Choosing moments to bound the energy of a six-site cluster with eight bonds in the Hubbard model

The six sites have one orbital each, and the eight bonds are 1–2–3–4, 5–6, 1–3, 1–4, 1–5 and 2–4. The Hamiltonian is H = −t Σ hᵢⱼ + U Σ nᵢ↑nᵢ↓, where hᵢⱼ = Σσ (c†ᵢσ cⱼσ + h.c.) hops along a bond. Here t = 1 and U = 4, so energies are in units of t.

E₀ is the lowest energy of this finite lattice model with five electrons. Which of nine families of constraints raise a lower bound on it most cheaply?

Bounds are rounded outwards (lower ones down, upper ones up), and in the table of candidates, shares between 1.5% and 2% are rounded down. Unless stated otherwise, gaps and percentages come from the printed numbers.

The one-electron levels are −3.097, −1.117, 0.509, 1 (twice) and 1.704, so five free electrons leave an open shell, with one in the orbital at 0.509, at a total of −7.92. With the interaction, the best determinant found gives E₀ ≤ −4.2522, and a Lanczos vector of spin 1/2 over 300 determinants gives E₀ ≤ −4.9091. Their difference, 0.6569, serves as the correlation energy.

A ground state chosen with total Sᶻ = ½ makes the matrix ⟨A†B⟩ positive semidefinite for A, B in any list of operators, and has ⟨A†(Σnᵢ − 5)⟩ = ⟨A†(Sᶻ − ½)⟩ = 0, so the least ⟨H⟩ under these conditions is a lower bound. The first list has 1, cᵢσ, nᵢ, nᵢ↑nᵢ↓, cᵢ↑cᵢ↓, the spins Sᵢ and their adjoints. Averaging over the six permutations of the sites that preserve H leaves 100 unknown moments, and the bound is −7.6772. No state has the optimal moments found. They make site 5 empty, single and double with probabilities p₀ = 0.000, p₁ = 1.000 and p₂ = 0.000, for which Cauchy–Schwarz limits √(⟨h₁₅⟩² + ⟨h₅₆⟩²) to √(8p₁)(√p₀ + √p₂) = 0.00, yet they have √(1.198² + 1.522²) = 1.94.

At site 2 the equations of motion are
  [c₂↑, H] = −c₁↑ − c₃↑ − c₄↑ + 4n₂↓c₂↑,
  [n₂↓c₂↑, H] = 4n₂↓c₂↑ − (n₂↓c₁↑ − S⁻₂c₁↓ + c†₁↓c₂↑c₂↓) − (n₂↓c₃↑ − S⁻₂c₃↓ + c†₃↓c₂↑c₂↓) − (n₂↓c₄↑ − S⁻₂c₄↓ + c†₄↓c₂↑c₂↓).
They suggest some of these nine candidates, each taken together with adjoints, spin-rotated images and i ↔ j:
- Hubbard operators: nᵢ↓cᵢ↑ on the 6 sites
- bond hops: c†ᵢσ cⱼσ′ on the 8 bonds
- spin-dressed electrons: Sᶻᵢcⱼ↑ + S⁻ᵢcⱼ↓ on the 8 bonds
- pair-dressed holes: c†ⱼ↓cᵢ↑cᵢ↓ on the 8 bonds
- assisted hops: Σσ (nᵢ,−σ − ½)c†ᵢσ cⱼσ on the 8 bonds
- distant charge dressings: nᵢcₖ↑ on the 4 pairs i, k two bonds apart
- distant pairs: cᵢσ cₖσ′ on the 4 pairs i, k two bonds apart
- three-site operators: the spin-½ parts of c†cc, one factor per site, on the 8 connected triples
- stationarity conditions: ⟨[H, A†B]⟩ = 0, true of any eigenstate, for A and B of the form cᵢ↑ or nᵢ↓cᵢ↑

Each round tries every candidate left. The table gives the share of the remaining gap that it closes, and in brackets the moments that it adds. Of those that close at least 2% and a third of the round's largest share, the best per added moment is kept. A row ends when its family is kept. We stop after six rounds. Figures for sets whose bounds aren't printed use unrounded values.

candidate | round 1 | round 2 | round 3 | round 4 | round 5 | round 6
Hubbard operators | 77% (40)
bond hops | 84% (144) | 54% (130) | 17% (99)
spin-dressed electrons | <0.1% (115) | 75% (125)
pair-dressed holes | 48% (92) | 13% (114) | 22% (157) | 30% (139)
assisted hops | 44% (138) | 13% (114) | 3% (106) | 31% (152) | 27% (132)
distant charge dressings | 3% (46) | 2% (54) | 8% (104) | 7% (88) | 14% (115) | 11% (102)
distant pairs | 3% (29) | 0% (21) | 2% (21) | 0% (6) | 0% (0) | 0% (0)
three-site operators | 0% (346) | 12% (424) | 42% (523) | 41% (457) | 63% (438) | 67% (391)
stationarity conditions | 0% (50) | 1.5% (35) | 3% (35) | 10% (24) | 11% (22) | 12% (19)

round | added | moments | largest block | seconds for the kept set | E₀ ≥ | gap/correlation energy
1 | Hubbard operators | 140 | 14 | 0.07 | −5.5482 | 97%
2 | spin-dressed electrons | 265 | 21 | 0.2 | −5.0710 | 25%
3 | bond hops | 364 | 36 | 0.3 | −5.0438 | 21%
4 | pair-dressed holes | 503 | 36 | 0.4 | −5.0038 | 14%
5 | assisted hops | 635 | 58 | 0.5 | −4.9785 | 11%
6 | three-site operators | 1026 | 62 | 2.9 | −4.9318 | 3.5%

The spin-dressed electrons work together with the Hubbard operators: they raise the bound by under 0.001 in round 1, but by 0.4772 in round 2. Once the Hubbard operators are in, the gain from bond hops falls from 2.319 to 0.344. Leaving one family out of the final set multiplies its gap by 3.2 (Hubbard operators), 3.7 (spin-dressed electrons), 1.60 (bond hops), 2.5 (pair-dressed holes), 1.56 (assisted hops) and 3.1 (three-site operators).

Here are some uncertified moments of the optima found, beside the symmetry-averaged trial state's. Spin correlations are left out where the energy needn't fix them yet.

moment | round 1 | round 2 | round 6 | trial state
⟨n₁⟩ | 0.816 | 0.880 | 0.932 | 1.032
⟨n₂⟩ | 0.780 | 0.725 | 0.690 | 0.636
⟨n₅⟩ | 0.878 | 0.971 | 1.008 | 1.042
⟨n₆⟩ | 0.967 | 0.974 | 0.990 | 1.018
⟨n₁↑n₁↓⟩ | 0.057 | 0.080 | 0.093 | 0.111
⟨n₂↑n₂↓⟩ | 0.041 | 0.048 | 0.047 | 0.043
⟨n₅↑n₅↓⟩ | 0.056 | 0.100 | 0.115 | 0.131
⟨n₆↑n₆↓⟩ | 0.028 | 0.054 | 0.063 | 0.069
⟨h₁₂⟩ | 0.662 | 0.557 | 0.483 | 0.349
⟨h₁₅⟩ | 0.995 | 1.031 | 1.001 | 1.063
⟨h₂₃⟩ | 0.868 | 0.917 | 1.008 | 1.170
⟨h₅₆⟩ | 1.020 | 1.131 | 1.102 | 1.044
⟨S₁·S₂⟩ | – | −0.080 | −0.040 | −0.006
⟨S₁·S₅⟩ | – | −0.269 | −0.291 | −0.353
⟨S₂·S₃⟩ | – | −0.151 | −0.165 | −0.194
⟨S₅·S₆⟩ | – | −0.409 | −0.400 | −0.377

The mean occupations per one-electron orbital, each rounded on its own, are:

level | round 1 | round 2 | round 6 | trial state
−3.097 | 1.951 | 1.889 | 1.885 | 1.891
−1.117 | 1.565 | 1.704 | 1.713 | 1.715
0.509 | 0.720 | 0.716 | 0.798 | 1.000
1.000 | 0.346 | 0.266 | 0.186 | 0.051
1.704 | 0.073 | 0.158 | 0.232 | 0.292

With the multipliers checked in interval arithmetic, the families kept give −4.9318 ≤ E₀ ≤ −4.9091. For other values of U, here is the bracket with the first list and Hubbard operators, and the share of it that one more family closes.

U | −8 | −2 | 1 | 2 | 8 | 16
E₀ ≤ | −20.143 | −10.375 | −6.903 | −6.067 | −3.862 | −3.131
E₀ ≥ | −21.092 | −10.530 | −6.953 | −6.274 | −4.788 | −4.049
bond hops | 37% | 57% | 65% | 61% | 52% | 47%
spin-dressed electrons | 36% | 51% | 80% | 82% | 76% | 76%
pair-dressed holes | 50% | 62% | 45% | 24% | 10% | 8%
assisted hops | 25% | 14% | 8% | 6% | 32% | 53%
distant charge dressings | 11% | 14% | 9% | 4% | 3% | 6%
distant pairs | 0% | 0% | 0% | 0% | 0% | 0%
three-site operators | 11% | 42% | 34% | 18% | 12% | 10%
stationarity conditions | 4% | 9% | 7% | 1% | 2% | 2%